Ground-state energy of soft matter in the plane with the flat-topped repulsion exp(−(r/0.75)³)

Identical classical particles lie in the plane at mean density 1, with the pair energy v(r) = exp(−(r/0.75)³). They may coincide. Bound e₀, the infimum of the energy per particle e over all periodic configurations, with any cell and any number of particles in it.

Bounds are rounded outwards (lower ones down, upper ones up). Unless stated otherwise, gaps come from the printed bounds, and shares of the gap are rounded so that they add up.

Poisson summation gives, for any smooth and rapidly falling radial h,
e = [ĥ(0) − h(0)]/2 + ½ Σ n (v − h)(r) + ½ Σ m ĥ(k),
where n is the mean number of partners at distance r, m ≥ 0 is the Bragg intensity at |k| > 0 (1 for each reciprocal vector of a lattice), and transforms use exp(−2πik·x). The first term is Cohn and Kumar's bound if h ≤ v and ĥ ≥ 0. Numerically v̂(0) = 1.595, and v̂ dips to −0.046 at k = 1.06, so h = v isn't allowed. The triangular crystal has its first Bragg shell at 1.075, and putting that at the dip would take (1.075/1.06)² = 1.0 particles per site.

The best trial crystal from a wider scan, and four of its rivals, with each pair on a site costing v(0) = 1. Both v and e use the unrounded r, and e covers all shells, with the tail bounded.
crystal | per site | first three r (n) on other sites | v(r) | e, at most
triangular | 1 | 1.075 (6), 1.861 (6), 2.149 (6) | 0.0528, 2.31×10⁻⁷, 6.0×10⁻¹¹ | 0.1584123
square | 1 | 1 (4), 1.414 (4), 2 (4) | 0.0934, 0.00123, 5.8×10⁻⁹ | 0.1894
kagome | 1 | 0.931 (4), 1.612 (4), 1.861 (6) | 0.148, 4.89×10⁻⁵, 2.31×10⁻⁷ | 0.297
triangular | 2 | 1.52 (12), 2.632 (12), 3.039 (12) | 0.000244, <10⁻¹², <10⁻¹² | 0.502
square | 2 | 1.414 (8), 2 (8), 2.828 (8) | 0.00123, 5.8×10⁻⁹, <10⁻¹² | 0.505

A certificate of degree 3. With x = πr² and y = πk², the transform takes x, x², x³ times e⁻ˣ to 1 − y, 2 − 4y + y², 6 − 18y + 9y² − y³ times e⁻ʸ. So
h = (0.9997 + 0.2057x + 0.2046x² − 0.05155x³) e⁻ˣ has
ĥ = (1.3053 − 0.0962y − 0.25935y² + 0.05155y³) e⁻ʸ.
Interval arithmetic proves h ≤ v and ĥ ≥ 0. It's nearly tight at r = 0 (v = 1.000, h = 0.9997), r = 1.1 (v = 0.04264, h = 0.04259) and k = 1.06 (ĥ = 4.4×10⁻⁵). With ĥ(0) = 1.3053 it gives e₀ ≥ 0.1528.

Higher degrees, verified in the same way, with the best of five widths. Gaps are relative to the upper bound. The shells (uncertified) are the first with a weight over 0.001 in the relaxed optimum, the cheapest n, m ≥ 0 that obey Poisson's formula to that degree. No configuration need have them.
degree | x/πr² | r (n) | k (m) | lower bound | gap | seconds (for that width)
3 | 1 | 0 (0.036), 1.103 (6.5) | 1.064 (6.27) | 0.15312 | 3.3% | 0.09
7 | 1 | 0 (0.031), 1.092 (6.22), 1.951 (9.65) | 1.059 (6.03), 1.892 (9.34) | 0.15734 | 0.68% | 0.1
15 | 1 | 0 (0.031), 1.091 (6.18), 1.891 (6.26) | 1.059 (6), 1.835 (6.07) | 0.157788 | 0.39% | 0.2
27 | 1.5 | 0 (0.031), 1.091 (6.18), 1.889 (6.18) | 1.059 (6), 1.833 (6) | 0.157795 | 0.39% | 0.4
Degree 41 gave no better verified bound. So 0.157795 ≤ e₀ ≤ 0.1584123.

The gap, from unrounded values, shell by shell in the best trial state:
shell | n or m | share of gap
r = 1.075 | 6 | 47.4%
r = 1.861 | 6 | 2.7%
r = 2.149 | 6 | 0.7%
k = 1.075 | 6 | 46.5%
k = 1.861 | 6 | 1.6%
k = 2.149 | 6 | 0.9%
Farther shells supply 0.2%.

The last h also proves e₀ ≥ 0.657795ρ − 0.5 at every density ρ.

The relaxed optimum ignores that particles are indivisible. Its shells, unrounded, give the count X in a random disc of area 1.2 the variance 0.149, but an integer with that mean has at least 0.16. Averaging (X − 1)(X − 2) ≥ 0 gives Yamada's condition Σ n γ(r) ≥ 0.4, where γ is the overlap of two such windows, which ends at r = 1.236. So h + λγ ≤ v adds 0.2λ to the bound. With λ ≈ 0.22 and a new h of degree 27, 0.1583992 ≤ e₀ ≤ 0.1584123, which closes 98% of the gap. The first shells move to r (n) = 1.075 (6), 1.861 (6), 2.15 (6), 2.842 (12).